Stacking of close-packed layers, with V₂, V₃, V₄ and V₆

An infinite stack of close-packed layers has each layer in position A, B or C, unlike the one below. Let δₖ be 1 if layers i − k and i have the same position, and 0 otherwise. The energy is the sum over i of w = V₂δ₂ + V₃δ₃ + V₄δ₄ + V₆δ₆. Bound the least energy per layer, E₀, over all sequences, for (V₂, V₃, V₄, V₆) = (5, 9, 3, −1), (1, −1, −2, 1) and (−4, −3, 1, 2).

Call a layer h if its two neighbours have the same position, and c otherwise. Then δ₂ = 1 after h, δ₃ = 1 after cc, δ₄ = 1 after chc, hch or hhh and δ₆ = 1 after ccccc, cchcc, chcch, chchh, chhhc, hcchc, hchch, hchhh, hhchc, hhhch or hhhhh. A sequence is a walk v → v′ on 16 states, the last four symbols, and w(x) is the cost of appending x. For any function u, u(v′) − u(v) telescopes, so E₀ ≥ min [w + u(v′) − u(v)] over all steps. Any cycle's mean cost is an upper bound, and the best u reaches the minimum mean cycle.

For (5, 9, 3, −1), no step is cheaper than appending c to chhh, so E₀ ≥ −1.

v | w(c) | w(h)
cccc | 8 | 5
ccch | 3 | 5
cchc | 8 | 8
cchh | 0 | 8
chcc | 9 | 4
chch | 3 | 4
chhc | 9 | 8
chhh | −1 | 8
hccc | 9 | 5
hcch | 2 | 5
hchc | 9 | 7
hchh | 0 | 7
hhcc | 9 | 5
hhch | 2 | 5
hhhc | 9 | 7
hhhh | 0 | 7

Write the state as abde, with c = +1 and h = −1. A linear program finds the best polynomial u of each degree.
Karp's algorithm finds the cycle (chchh) = 10H, which gives E₀ ≤ 21/5. Gaps are relative to the full range of the energy per layer, from the minimum to the maximum mean cycle, 19/5.
Degree 1, 4 coefficients: u = (5e − a)/4 gives E₀ ≥ 2, a gap of 58%.
Degree 2, 10 coefficients: u = (8e − 9a − 20b − 31d − 11ab − 8ad − 21bd − 18be − 36de)/20 gives E₀ ≥ 21/5. Then no excess Δ = w + u(v′) − u(v) − 21/5 is negative:

v | u | Δ(c) | Δ(h)
cccc | −73/10 | 19/5 | 27/5
ccch | −27/10 | 19/5 | 16/5
cchc | 23/10 | 6/5 | 11/5
cchh | −3/10 | 6/5 | 3
chcc | −3/10 | 3/5 | 1/5
chch | 7/10 | 8/5 | 0
chhc | 51/10 | 0 | 0
chhh | −11/10 | 0 | 14/5
hccc | −9/2 | 2 | 13/5
hcch | 1/10 | 0 | 2/5
hchc | 7/2 | 1 | 0
hchh | 9/10 | 0 | 4/5
hhcc | 3/10 | 0 | 3/5
hhch | 13/10 | 0 | 2/5
hhhc | 41/10 | 1 | 0
hhhh | −21/10 | 2 | 14/5

Δ vanishes along hchh → chhc → hhch → hchc → chch → hchh, which repeats (chchh), the polytype 10H with layers ABCBABACAB, so E₀ = (3V₂ + 3V₄ + 3V₆)/5 = 21/5. No other cycle ties. A cheapest fault, …(chchh) chh (chchh)…, pays 2/5 on hhch → hchh. Now vary V₄ alone. As E₀ is concave, certificates at the crossings and limits (not shown) prove the whole table.

a ground state | E₀ | range
(ch) = 4H | 2 + V₄ | V₄ ≤ 1
(chchh) = 10H | (12 + 3V₄)/5 | 1 ≤ V₄ ≤ 7/2
(chh) = 9R | (10 + V₄)/3 | 7/2 ≤ V₄ ≤ 17/4
(cchh) = 12R | 19/4 | V₄ ≥ 17/4

For (1, −1, −2, 1), no step is cheaper than appending c to ccch, so E₀ ≥ −2.

v | w(c) | w(h)
cccc | 0 | 1
ccch | −2 | 1
cchc | 0 | −1
cchh | 0 | −1
chcc | −1 | 2
chch | −2 | 2
chhc | −1 | −1
chhh | 1 | −1
hccc | −1 | 1
hcch | −1 | 1
hchc | −1 | 0
hchh | 0 | 0
hhcc | −1 | 1
hhch | −1 | 1
hhhc | −1 | 0
hhhh | 0 | 0

Karp's algorithm finds the cycle (ch) = 4H, which gives E₀ ≤ −1. Gaps are relative to the full range, 3/2.
Degree 1, 4 coefficients: u = (2e − a − b)/6 gives E₀ ≥ −4/3, a gap of 22%.
Degree 2, 10 coefficients: u = (d + 3e + ad + be − a − b)/4 gives E₀ ≥ −1. Then no excess Δ = w + u(v′) − u(v) + 1 is negative:

v | u | Δ(c) | Δ(h)
cccc | 1 | 1 | 0
ccch | −1 | 0 | 1
cchc | 0 | 2 | 0
cchh | −2 | 3 | 1
chcc | 1 | 0 | 1
chch | 0 | 0 | 2
chhc | 0 | 1 | 0
chhh | −1 | 4 | 1
hccc | 1 | 0 | 0
hcch | −1 | 1 | 1
hchc | 1 | 0 | 0
hchh | −1 | 2 | 1
hhcc | 1 | 0 | 0
hhch | 0 | 1 | 1
hhhc | 1 | 0 | 0
hhhh | 0 | 2 | 1

Δ vanishes along chch → hchc → chch, which repeats (ch), the polytype 4H with layers ABCB, so E₀ = (V₂ + 2V₄ + V₆)/2 = −1. Other cycles, such as (ccchch) = 18R and (cccchch) = 7H, have no excess either. In all, 9 steps on 7 states lie on such cycles. The largest eigenvalue of their adjacency matrix is the root 1.2852 of x⁶ − x⁵ − 1, whose logarithm, 0.251, is the residual entropy per layer. Now vary V₄ alone.

a ground state | E₀ | range
(ch) = 4H | 1 + V₄ | V₄ ≤ −2
(cccchch) = 7H | (3V₄ − 1)/7 | −2 ≤ V₄ ≤ −1/4
(cccch) = 10H | (V₄ − 1)/5 | −1/4 ≤ V₄ ≤ 1/6
(cccchh) = 18R | −1/6 | V₄ ≥ 1/6

For (−4, −3, 1, 2), no step is cheaper than appending h to cccc, so E₀ ≥ −4.

v | w(c) | w(h)
cccc | −1 | −4
ccch | 1 | −4
cchc | −1 | −3
cchh | 0 | −3
chcc | −3 | −2
chch | 1 | −2
chhc | −3 | −3
chhh | 2 | −3
hccc | −3 | −4
hcch | 3 | −4
hchc | −3 | −1
hchh | 0 | −1
hhcc | −3 | −4
hhch | 3 | −4
hhhc | −3 | −1
hhhh | 0 | −1

Karp's algorithm finds the cycle (cccchhhh) = 24R, which gives E₀ ≤ −23/8. Gaps are relative to the full range, 23/8.
Degree 1, 4 coefficients: u = (−d − 7e)/4 gives E₀ ≥ −7/2, a gap of 22%.
Degree 2, 10 coefficients: u = (ab + 2bd + 7de − 4d − 16e)/16 gives E₀ ≥ −23/8. Then no excess Δ = w + u(v′) − u(v) + 23/8 is negative:

v | u | Δ(c) | Δ(h)
cccc | −5/8 | 15/8 | 0
ccch | 1/2 | 17/8 | 0
cchc | −5/4 | 17/8 | 5/4
cchh | 13/8 | 1/8 | 0
chcc | −1 | 1/8 | 9/4
chch | 1/8 | 19/8 | 9/4
chhc | −9/8 | 1/8 | 5/4
chhh | 7/4 | 17/8 | 0
hccc | −3/4 | 0 | 1/8
hcch | 3/8 | 17/4 | 1/8
hchc | −11/8 | 1/4 | 27/8
hchh | 3/2 | 1/4 | 17/8
hhcc | −7/8 | 0 | 1/8
hhch | 1/4 | 17/4 | 1/8
hhhc | −1 | 0 | 25/8
hhhh | 15/8 | 0 | 15/8

Δ vanishes along hhhh → hhhc → hhcc → hccc → cccc → ccch → cchh → chhh → hhhh, which repeats (cccchhhh), the polytype 24R with layers ABCABCBCBCABCACACABCABAB, so E₀ = (4V₂ + 3V₃ + 2V₄)/8 = −23/8. No other cycle ties. A cheapest fault, …(cccchhhh) ccchhhh (cccchhhh)…, pays 1/8 on hccc → ccch. Now vary V₃ alone.

a ground state | E₀ | range
(c) = 3C | 2 + V₃ | V₃ ≤ −20/3
(cccchh) = 18R | (3V₃ − 8)/6 | −20/3 ≤ V₃ ≤ −10/3
(cccchhhh) = 24R | (3V₃ − 14)/8 | −10/3 ≤ V₃ ≤ −14/5
(cchhhh) = 18R | (V₃ − 14)/6 | −14/5 ≤ V₃ ≤ 0
(chh) = 9R | −7/3 | V₃ ≥ 0